Relaxation of a shock in a biased exclusion process with up to 4 particles a site

A particle hops from a site with a to a neighbour with b at rate u(a)v(b) times 16/17 to the right and 1/17 to the left, where u(1…4) = 1, 2, 2, 3 and v(0…3) = 3, 3, 3, 1. Detailed balance makes minus the generator similar to a symmetric H = Σhᵢ on the infinite chain. Bound Δ, the infimum of its positive spectrum over finite changes to the empty chain, the full chain and the kink that is empty on the left and full on the right.

All bounds are rounded outwards (lower ones down, upper ones up). The percentage width comes from the printed bounds, as does the percentage after “at least”, which is rounded down.

By occupations, minus the generator has these nonzero blocks on one bond:
01 10 (and 1 more with this spectrum): [[3,−3], [−48,48]]/17, eigenvalues 0, 3
02 11 20: [[6,−6,0], [−48,51,−3], [0,−96,96]]/17, eigenvalues 0, 3, 6
03 12 21 30: [[6,−6,0,0], [−48,54,−6,0], [0,−96,99,−3], [0,0,−96,96]]/17, characteristic polynomial x(289x³ − 4335x² + 20376x − 29484), eigenvalues 0, 2.83, 5.11, 7.06
04 13 22 31 40: [[9,−9,0,0,0], [−16,22,−6,0,0], [0,−96,102,−6,0], [0,0,−96,97,−1], [0,0,0,−144,144]]/17, eigenvalues 0, 1.39, 4.60, 7.31, 8.70
14 23 32 41: [[9,−9,0,0], [−32,38,−6,0], [0,−96,98,−2], [0,0,−144,144]]/17, characteristic polynomial x(289x³ − 4913x² + 24676x − 33804), eigenvalues 0, 2.23, 5.94, 8.83
24 33 42: [[9,−9,0], [−32,34,−2], [0,−144,144]]/17, characteristic polynomial x(289x² − 3179x + 5922), eigenvalues 0, 2.38, 8.62
The largest eigenvalue of any block is at most 89/10. The slowest blocks on two bonds are
001 010 100 (and 1 more with this spectrum): [[3,−3,0], [−48,51,−3], [0,−48,48]]/17, eigenvalues 0, 39/17, 63/17
3 particles: eigenvalues 0, 2.21, 3.62, 4.46, 5.31, …
4 particles: eigenvalues 0, 1.29, 3.08, 4.12, 5.10, …
5 particles: eigenvalues 0, 2.06, 3.05, 4.25, 5.07, …
7 particles: eigenvalues 0, 1.99, 3.23, 4.29, 4.79, …
8 particles: eigenvalues 0, 1.26, 2.70, 3.91, 5.41, …
9 particles: eigenvalues 0, 1.81, 3.07, 4.19, 6.73, …
244 334 343 424 433 442: [[9,−9,0,0,0,0], [−32,37,−3,−2,0,0], [0,−48,51,0,−3,0], [0,−144,0,153,−9,0], [0,0,−48,−32,82,−2], [0,0,0,0,−144,144]]/17, eigenvalues 0, 2.00, 3.28, 4.64, 8.64, …

Upper bounds. A lone particle or hole has the band w(1 − (8/17)cos k), with w = 3, so Δ ≤ 27/17. A kink's sector has exactly one zero mode, so by min–max the second level of any truncation is at least Δ. The configurations …0044…, …001344…, …0010344…, …002244…, …0014344… give [[9,−9,0,0,0], [−16,28,−3,−6,−3], [0,−48,60,0,0], [0,−96,0,117,0], [0,−48,0,0,63]]/17, whose lowest level is about 0.0459 and whose second is at most 1.41. A droplet, a few particles in the empty chain or holes in the full one, has no zero mode, so its first level counts. It is taken up to translation, at k = 0. Keeping more and more configurations:
sector of | configurations kept | Δ ≤ | seconds, including any abandoned larger truncations
…0044… | 5, 23, 226 | 1.41, 1.176, 1.14352 | 0.4
…00144… | 7, 29, 272 | 2.23, 1.68, 1.55 | 0.7
…00244… | 8, 32, 290 | 2.28, 1.87, 1.67 | 0.6
…00344… | 7, 29, 272 | 2.51, 1.69, 1.56 | 0.4
…00200… | 3, 5, 9, 15, 31 | 3.56, 3.32, 3.22, 3.20, 3.19 | 0.03
…00300… | 6, 15, 45, 120, 496 | 4.90, 4.75, 4.71, 4.70, 4.70 | 0.6
…00400… | 7, 22, 95, 372 | 6.06, 5.76, 5.71, 5.71 | 0.8
…004100… | 12, 45, 238 | 6.95, 6.49, 6.46 | 1
…44244… | 3, 5, 9, 15, 31 | 3.49, 3.22, 3.15, 3.14, 3.14 | 0.04
…44144… | 6, 15, 45, 120, 496 | 5.58, 4.82, 4.65, 4.63, 4.63 | 0.9
…44044… | 7, 22, 95, 372 | 7.52, 6.80, 6.17, 6.09 | 0.7
…440344… | 12, 45, 238 | 7.79, 7.49, 7.39 | 1

Lower bounds. Let εₘ be the least nonzero level of m consecutive terms with open ends. Terms more than 1 apart commute, so their products are ≥ 0, and ‖h‖ ≤ 8.9. Squaring the block and adding its translates, as Knabe did, then gives Δ ≥ (mεₘ − 8.9)/(m − 1), which no length below makes positive. More flexibly, a semidefinite program makes Σᵢⱼhᵢhⱼ/(m − |i − j|) − γΣhᵢ/m + Y⊗1 − 1⊗Y ≥ 0 on the block, where Y acts on the excited states of m − 1 terms, within each class of strings that they connect. Over all translates Y cancels and only distant products are missing, so H² ≥ γH and Δ ≥ γ.
m | largest matrix | εₘ ≥ | particles in it | unknowns in Y | γ | seconds
2 | 19 | 1.263 | 8 | 30 | 1.1341 | 0.1
3 | 85 | 1.183 | 8 | 813 | 1.14262 | 1
4 | 381 | 1.164 | 12 | – | not run | 0.6

What mattered at m = 3. Each version of that inequality is limited by a worst block state (uncertified), whose products at distance 0, 1, … add up to about the best γ, in units of its energy. With Y = 0 it has 7, 81, 12% of its energy on successive terms, whereas Y forces equal shares.
version | % of its energy in the leading parts of h, by particles n on the bond | products by distance | γ
Y = 0 | n = 4: 79, n = 7: 9, n = 1: 6, n = 6: 3, the rest: 3 | 1.721, −0.764, 0.003 | 0.959
no products beyond distance 1 | n = 4: 81, n = 7: 9, n = 1: 7, n = 6: 2, the rest: 1 | 1.696, −0.560 | 1.1354
full | n = 4: 81, n = 7: 9, n = 1: 7, n = 6: 2, the rest: 1 | 1.690, −0.550, 0.003 | 1.14262

So 1.14262 ≤ Δ ≤ 1.14352, a width of 0.079% of the upper bound. The sector of …0044… therefore has a level at least 28% below the lone particle's and hole's bands.